Tangent bounds for a 3D quantum dot with 14 electrons (9 up, 5 down) at coupling 4

In the 3D continuum and in oscillator units, 14 electrons (9 up, 5 down) have H = Σ (pᵢ² + rᵢ²)/2 + Σ 4/rᵢⱼ, with 91 pairs. Bound the lowest energy E.

Final and intermediate bounds are rounded outwards (lower ones down, upper ones up), with their coefficients rounded in the safe direction. Gaps come from the printed bounds.

1. No repulsion. The shells hold 1, 3, 5 up and 1, 3, 1 down, with 18 quanta in all, so E ≥ 18 + 21 = 39.

2. One tangent. 1/r is convex in r², so 1/r ≥ 3/(2d) − r²/(2d³) for any d > 0, which leaves a solvable oscillator. The sum of rᵢⱼ² is the particle number times the sum of squared distances from the centre of mass, so only the relative modes soften, to a frequency Ω. Here Ω² = 1 − 56/d³ and the constant is 546/d. Filling shells, the relative modes give at least (75/2)Ω. At and near the optimized d:
d = 4: Ω = √(1 − 56/4³) ≥ 0.3535 and E ≥ 3/2 + (75/2)·0.3535 + 546/4 ≥ 151.2
d = 5: Ω = √(1 − 56/5³) ≥ 0.7429 and E ≥ 3/2 + (75/2)·0.7429 + 546/5 ≥ 138.5

3. A tangent for each kind of pair. Take d = 4 for the 45 ↑↓ pairs, 4 for the 36 ↑↑ pairs and 4 for the ten ↓↓ pairs.
The ↑ and ↓ clouds oscillate against each other at √(1 − 56/4³) ≥ 0.3535.
Within ↑ there are at least 25 quanta with zero-point motion, at √(1 − 36/4³ − 20/4³) ≥ 0.3535.
Within ↓ there are at least 11 quanta with zero-point motion, at √(1 − 20/4³ − 36/4³) ≥ 0.3535.
E ≥ 3/2 + (3/2)·0.3535 + 25·0.3535 + 11·0.3535 + 270/4 + 216/4 + 60/4 ≥ 151.2.

4. Onsager's smearing. Smear each electron over a ball of radius 0.41R, which can only lower the repulsion, and add an opposite ball of charge 14 and radius R at their centre of mass. The field's energy is positive, a ball's own is 0.6Q²/radius, and the big one's potential at a distance s is at least 14(3R² − s²)/(2R³). So Σ 1/rᵢⱼ ≥ C/R − Σ rᵢⱼ²/(2R³), with C = 1.5·14² − 0.3·14²·0.41² − 0.6·14² − 0.6·14/0.41 ≥ 146.0, where step 2 had 136.5.
R = 4: Ω = √(1 − 56/4³) ≥ 0.3535 and E ≥ 3/2 + (75/2)·0.3535 + 584/4 ≥ 160.7

5. A determinant. Fill the unit oscillator's orbitals, labelled by Cartesian quanta: (0,0,0) (1,0,0) (0,1,0) (0,0,1) (2,0,0) (1,1,0) (1,0,1) (0,2,0) (0,1,1) for spin up; (0,0,0) (1,0,0) (0,1,0) (0,0,1) (1,0,1) for spin down. The pair distribution follows from the form factors ⟨a|e^(ik·r)|b⟩, quoted without e^(−x/2), where x = k²/2. Each mode contributes the Laguerre polynomial Lₙ(y) on the diagonal, and the squared modulus (m!/n!)y^(n−m)[Lₘ^(n−m)(y)]² between m < n quanta, with y half the square of that component of k.
Averaged over directions, the square of the diagonal form factors' sum is 196 − 168x + 148x²/3 − 40x³/7 + 5x⁴/21.
Exchange removes the sum of all squared moduli, 9 + 61x²/15 − 24x³/35 + 8x⁴/45 (spin up) and 5 + 19x²/15 + 2x³/105 + x⁴/105 (spin down).
Halving the rest, Σ⟨e^(ik·rᵢⱼ)⟩ = (91 − 84x + 22x² − 53x³/21 + 8x⁴/315)e^(−x). By Fourier transformation, xʲe^(−x) adds to ⟨rˢ⟩ the Gaussian's value times (−s/2)(1 − s/2)…(j − 1 − s/2).
In Σ⟨1/rᵢⱼ⟩ the powers of x count as 1, 1/2, 3/4, 15/8, … times √(2/π), which gives (91 − 42 + 33/2 − 265/56 + 1/6)·√(2/π) ≤ 48.619.
No particle can lose a quantum, so the centre of mass is in its ground state, and the relative motion has the oscillator energy 18 + 39/2 = 75/2, half of it kinetic.

6. The upper bound. Stretching only the relative coordinates by t gives ⟨H⟩ ≤ 3/2 + 75/(4t²) + 75t²/4 + 194.48/t. At t = 1.8, E ≤ 176.1.

Result: 160.7 ≤ E ≤ 176.1. Relative to the trial energy's rise above step 1, 137.1, the gaps are 18.2% (one tangent), 18.2% (tangents by spin) and 11.2% (Onsager). The trial state's pairs have an rms distance of 1.8·√(14·(75/2)/91) ≈ 4.32 and a mean 1/r of 0.297, where step 2's tangent at d = 4 credits them with 0.229.

The smearing and the same determinant at other couplings, with gaps relative to the upper bound's rise above 39:
Coupling 0.8: 69.458 ≤ 3/2 + (75/2)·√(1 − 11.2/2.8³) + 116.8/2.8 ≤ E ≤ 3/2 + (75/4)(1.23² + 1/1.23²) + 38.8952/1.23 ≤ 73.883, a gap of 12.7%
Coupling 2.4: 119.05 ≤ 3/2 + (75/2)·√(1 − 33.6/3.5³) + 350.4/3.5 ≤ E ≤ 3/2 + (75/4)(1.55² + 1/1.55²) + 116.6856/1.55 ≤ 129.64, a gap of 11.7%
Coupling 6: 206.65 ≤ 3/2 + (75/2)·√(1 − 84/4.5³) + 876/4.5 ≤ E ≤ 3/2 + (75/4)(2² + 1/2²) + 291.714/2 ≤ 227.05, a gap of 10.8%
Coupling 10: 286.37 ≤ 3/2 + (75/2)·√(1 − 140/5.26³) + 1460/5.26 ≤ E ≤ 3/2 + (75/4)(2.4² + 1/2.4²) + 486.19/2.4 ≤ 315.34, a gap of 10.5%
Coupling 20: 450.1 ≤ 3/2 + (75/2)·√(1 − 280/6.58³) + 2920/6.58 ≤ E ≤ 3/2 + (75/4)(3² + 1/3²) + 972.38/3 ≤ 496.5, a gap of 10.1%